A one-dimensional cluster ABCD with contact forces

The real line holds one particle A of mass 4, one particle B of mass 1, one particle C of mass 3 and a fixed centre D. H = Σpᵢ²/2mᵢ + Σgᵢⱼδ(xᵢ − xⱼ) over six pairs (ħ = 1), where g(AB) = −1, g(AC) = 0, g(AD) = −1, g(BC) = −1, g(BD) = 0 and g(CD) = −4. Is ABCD stable, and where is the bottom E of its spectrum?

Decimal bounds, including those on the margin of stability, are rounded outwards (lower ones down, upper ones up). Percentages come from the printed bounds.

A pair of reduced mass μ has the cusp exp(−κ|x|), with κ = −μg: κ(AB) = 1 × 4/5 = 4/5, κ(AC) = 0 × 12/7 = 0, κ(AD) = 1 × 4 = 4, κ(BC) = 1 × 3/4 = 3/4, κ(BD) = 0 × 1 = 0 and κ(CD) = 4 × 3 = 12. So AB is bound at −½ × 4/5 × 1 = −2/5, AD is bound at −½ × 4 × 1 = −2, BC is bound at −½ × 3/4 × 1 = −3/8 and CD is bound at −½ × 12 × 4 = −24.

Share each particle's kinetic energy equally among its attractive pairs (two for A, two for B, two for C), which then have reduced masses μ(AB) = 8/5, μ(AD) = 8, μ(BC) = 3/2 and μ(CD) = 6. That gives E ≥ −Σμg²/2 = −1071/20 = −53.5500.

Barta: E is at least the least Hψ/ψ of any positive ψ. The product ψ of the six cusps cancels every δ, and decays in each gap at the rate a = Σκ of the pairs spanning it. With vᵢ = −∂ᵢ ln ψ/mᵢ, the twelve orderings up to reflection have
ordering | a | v | Hψ/ψ = −Σ½mv² | probability
ABCD | 24/5, 19/4, 16 | −6/5, 1/20, −15/4, 0 | −959/40 | 0.0525
ABDC | 24/5, 19/4, 51/4 | −6/5, 1/20, 0, 17/4 | −1199/40 | 0.0659
ACBD | 24/5, 351/20, 16 | −6/5, −17/4, 31/20, 0 | −1247/40 | 0.0142
ACDB | 24/5, 351/20, 31/20 | −6/5, −17/4, 0, 31/20 | −1247/40 | 0.1467
ADBC | 24/5, 64/5, 51/4 | −6/5, 0, 1/20, 17/4 | −1199/40 | 0.0245
ADCB | 24/5, 64/5, 31/20 | −6/5, 0, 15/4, 31/20 | −1007/40 | 0.2012
BACD | 31/20, 19/4, 16 | −31/20, −4/5, −15/4, 0 | −943/40 | 0.1626
BADC | 31/20, 19/4, 51/4 | −31/20, −4/5, 0, 17/4 | −1183/40 | 0.2041
BCAD | 31/20, 64/5, 16 | −31/20, −15/4, −4/5, 0 | −943/40 | 0.0604
BDAC | 31/20, 351/20, 51/4 | −31/20, 0, 6/5, 17/4 | −1247/40 | 0.0552
CABD | 51/4, 351/20, 16 | −17/4, −6/5, 31/20, 0 | −1247/40 | 0.0054
CBAD | 51/4, 64/5, 16 | −17/4, −1/20, −4/5, 0 | −227/8 | 0.0073
The least value, in ACBD, ACDB, BDAC and CABD, proves E ≥ −1247/40 = −31.1750. The probabilities go as 1/Πa, and averaging with their unrounded values gives E ≤ −27.4395.

The v need not be a gradient. Squaring ∂ᵢ + mᵢvᵢ proves E ≥ −max Σ½mv² whenever the separation speeds of two neighbours, before and after their exchange, add up to at least −2g: 2 for AB, 0 for AC, 2 for AD, 2 for BC, 0 for BD and 8 for CD. The centre D keeps v = 0. The optimum rounds to this, with v reversed and negated in mirror images.
ordering | v | Σ½mv²
ABCD | −1.39, −0.51, −3.96, 0 | 27.51665
ABDC | −1.25, −0.18, 0, 4.04 | 27.6236
ACBD | −1.14, −4, 1.45, 0 | 27.65045
ACDB | −1.08, −4.02, 0, 1.45 | 27.62465
ADBC | −1.14, 0, −0.18, 4.09 | 27.70755
ADCB | −1.08, 0, 3.98, 1.71 | 27.55545
BACD | −2.04, −0.92, −3.99, 0 | 27.65375
BADC | −1.86, −0.93, 0, 4.01 | 27.57975
BCAD | −2.03, −3.99, −0.92, 0 | 27.6334
BDAC | −1.52, 0, 1.07, 4.01 | 27.56515
CABD | −3.99, −1.13, 1.52, 0 | 27.58915
CBAD | −4.17, −0.21, −0.86, 0 | 27.5846
In ADCB, for instance, AD has 1.08 + 0.92 = 2 with DACB, DC has 3.98 + 4.02 = 8 with ACDB and CB has −2.27 + 4.27 = 2 with ADBC. Hence E ≥ −27.70755.

For an upper bound, let the rate in a gap depend freely on the two groups that it separates: a = 4.7 for A–BCD, 1.7 for B–ACD, 12.4 for C–ABD, 16.7 for D–ABC, 5.1 for AB–CD, 17.1 for AC–BD and 13.2 for AD–BC.
ordering | probability | v | Σ½mv² | contacts Σga
ABCD | 0.0531 | −1.175, −0.4, −58/15, 0 | 25.27 | −4.7 − 5.1 − 66.8 = −76.6
ABDC | 0.0716 | −1.175, −0.4, 0, 62/15 | 28.47 | −4.7 − 49.6 = −54.3
ACBD | 0.0158 | −1.175, −62/15, 0.4, 0 | 28.47 | −17.1
ACDB | 0.1557 | −1.175, −62/15, 0, 1.7 | 29.83 | −68.4
ADBC | 0.0277 | −1.175, 0, 0.8, 62/15 | 28.71 | −4.7 − 12.4 = −17.1
ADCB | 0.2017 | −1.175, 0, 23/6, 1.7 | 26.25 | −4.7 − 52.8 − 1.7 = −59.2
BACD | 0.1469 | −1.7, −0.85, −58/15, 0 | 25.32 | −1.7 − 66.8 = −68.5
BADC | 0.1979 | −1.7, −0.85, 0, 62/15 | 28.52 | −1.7 − 5.1 − 49.6 = −56.4
BCAD | 0.0568 | −1.7, −23/6, −0.875, 0 | 25.02 | −1.7 − 16.7 = −18.4
BDAC | 0.0590 | −1.7, 0, 1.175, 62/15 | 29.83 | −17.1
CABD | 0.0060 | −62/15, −1.175, 0.4, 0 | 28.47 | −17.1
CBAD | 0.0078 | −62/15, −0.8, −0.875, 0 | 27.48 | −12.4 − 13.2 − 16.7 = −42.3
The unrounded entries give E ≤ −27.5093, and sums of 3, 8 and 24 such functions give −27.5201, −27.5483 and −27.5537 (1.0 s).

Against E ≤ −27.5537, relative gaps are 94% for shared kinetic energy, 13% for Barta and 0.16% for the unrounded v, whose bound is −27.5991 (30 ms). Uncertified, the optimum's multipliers (and the trial state) give probability 0.213 (0.206) to ADCB, 0.187 (0.194) to BADC and 0.178 (0.166) to ACDB, the trial state's three likeliest orderings, while ⟨δ⟩ is 1.43 (1.40) for AB, 3.15 (3.13) for AC, 4.20 (4.19) for AD, 1.51 (1.45) for BC, 1.43 (1.43) for BD and 12.01 (12.01) for CD.

The same bound on the fragments gives thresholds of −26 for B + ACD, at least −24.4967 for A + BCD, −122/5 for AB + CD, at least −2.4778 for C + ABD, −19/8 for AD + BC, at least −0.9494 for D + ABC and 0 for AC + BD. So ABCD is stable, by at least 1.5537 and at most 1.5991, against B + ACD.